Rabi-coupled bosons on the hexagonal diamond lattice at filling 1/2

Each site of the infinite hexagonal diamond lattice (puckered honeycomb layers, joined by axial bonds) holds any number of bosons a and b, with n = n_a + n_b. A site has 3 layer bonds and 1 axial bond.
H = −Σ_layer K_ij − 2 Σ_axial K_ij + Σ u_i, with K_ij = a_i†a_j + b_i†b_j + h.c. and u = 20n_a(n_a − 1) + 20n_b(n_b − 1) − (2/3)(a†b + b†a).
Bound e, the lowest energy per site at mean density ⟨n⟩ = 1/2.

Bounds and percentage ranges are rounded outwards (lower ends down, upper ends up), and the tail's coefficients down. Gaps and other percentages come from the printed numbers.

Anderson's bound writes H as a sum of overlapping cluster Hamiltonians h, each at least its lowest level. A chemical potential handles the density: replacing u by v = u + 5n shifts e by 2.5. Each h conserves N = Σ n, so small N can be diagonalized (levels at or near the minimum are rounded down, to certified floors). For the tail of large N, h is bounded by a sum of one-site floors, since ±K_ij ≤ n_i + n_j, and minimizing over the composition, with a†b + b†a ≤ n, gives u ≥ 10n² − (62/3)n.
A layer bond has h = −K₁₂ + 0.2(v₁ + v₂). On |b, b⟩, |a, b⟩, |a, a⟩, |b², 0⟩, |ab, 0⟩, |a², 0⟩ (symmetrized) it is [2, −(2/15)√2, 0, −2, 0, 0; −(2/15)√2, 2, −(2/15)√2, 0, −2, 0; 0, −(2/15)√2, 2, 0, 0, −2; −2, 0, 0, 10, −(2/15)√2, 0; 0, −2, 0, −(2/15)√2, 2, −(2/15)√2; 0, 0, −2, 0, −(2/15)√2, 10]. For N = 0…4 the lowest levels are 0, −0.1334, −0.035, 1.327, 3.032. For whole n the floor is 2n² − (62/15)n ≥ 5n − 154/15 on each end, so h ≥ 5N − 308/15, which is at least 4.4666 from N = 5 on.
An axial bond has 2 times the h of a layer bond.
So e ≥ −2.5 + 3/2 × (−0.1334) + 1/2 × (−0.2668) ≥ −2.834.

For the star of bonds around a site, let h be 0.58u + 2.11n at the centre, plus the mean of 0.26u + n − 1.5K over its 3 layer neighbours, plus 0.16u + 0.79n − K for its axial neighbour. For N = 0…5 the lowest levels are 0, −0.375, −0.5757, −0.5749, −0.441, −0.176, and none is below 0.222 from there to N = 12. For whole n the floor is 5.8n² − 12.377n ≥ 3n − 9.577 on the centre, (13/15)n² − (881/450)n ≥ 3n − 7.0734 on each of 3 tips and 1.6n² − (211/60)n ≥ 3n − 199/30 on one tip, so h ≥ 3N − 37.431, which is at least 1.569 from N = 13 on. The stars add up to H with u replaced by u + 3.9n, so e ≥ −1.95 − 0.5757 ≥ −2.526.

Trial states bound e from above. The best Gutzwiller product of one-site states that was found has probabilities P(0), P(1), … ≈ 0.558, 0.385, 0.056, 0.001, <0.001, … with |⟨a⟩| = 0.46 and |⟨b⟩| = 0.46. From its unrounded amplitudes, on-site energy −0.1731 and hopping −2.0897 give e ≤ −2.262. Products of clusters of 2 sites, holding all the axial bonds, give −2.309.

In the table, a cluster's bonds first have equal weights within a class, each with its share of its ends. Then each u, n and bond gets its own weight. The chemical potential is optimized for every entry. Sectors up to the listed N (lower for a row's smaller clusters) are certified one by one, on symmetric states, which hold the lowest level by Perron–Frobenius. Gaps from the reweighted bounds to −2.309 are relative to T = 2.12, the size of the hopping energy in the cluster product.
clusters | sites | N ≤ | states in the largest sector | e ≥ (equal) | e ≥ (reweighted) | gap | seconds
bonds | 2, 2 | 18 | 670 | −2.834 | −2.834 | 25% | 0.6
pairs of adjacent bonds of one class + axial bonds | 3, 2 | 8 | 671 | −2.738 | −2.693 | 18% | 0.3
stars | 5 | 13 | 97512 | −2.539 | −2.526 | 10% | 27

Once averaged over the lattice's symmetries, a state has the same ⟨n⟩, ⟨u⟩ and ⟨K⟩ throughout each class, and reweighting exploits that. The optimum of the equally weighted stars has these uncertified averages:
part | averages | its best share of the class's u or K
α: 1 site of degree 4 | ⟨n⟩ = 0.55, ⟨u⟩ = −0.193 | 0.58
β: 3 sites of degree 1 | ⟨n⟩ = 0.39, ⟨u⟩ = −0.167 | 0.26
γ: 1 site of degree 1 | ⟨n⟩ = 0.54, ⟨u⟩ = −0.206 | 0.16
3 layer bonds α–β | ⟨K⟩ = 0.87 | 1.00
1 axial bond α–γ | ⟨K⟩ = 1.05 | 1.00
After reweighting, ⟨u⟩ = −0.191 on sites, ⟨K⟩ = 0.91 on layer bonds and ⟨K⟩ = 0.96 on axial bonds. Leaving the weights of n or of u unoptimized gives −2.538 or −2.527. With all weights free, also making equivalent sites agree on every P(n) up to n = 4 gives −2.525. At the reweighted optimum (−2.526) the 5-site cluster has N = 2 and 3 with weights 0.50 and 0.50, and P(n) ≈ 0.554, 0.392, 0.054, <0.001, … on a site of degree 4, against 0.556, 0.388, 0.055, 0.001, <0.001, … in the cluster product. Thus −2.525 ≤ e ≤ −2.309, and the Gutzwiller bound is too high by 2.2% to 13% of T.

With the hopping scaled by s, using reweighted pairs of adjacent bonds of one class + axial bonds:
s | e ≥ | Gutzwiller e ≤
1/4 | −0.888 | −0.754
1/2 | −1.478 | −1.241
3/4 | −2.082 | −1.745
5/4 | −3.308 | −2.790
3/2 | −3.926 | −3.326
2 | −5.167 | −4.421
As e is concave in s, the true hopping energy at s = 1 is at least (−5.167 + 2.309)/1 = −2.858 and at most (−2.309 + 0.888)/0.75 < −1.894.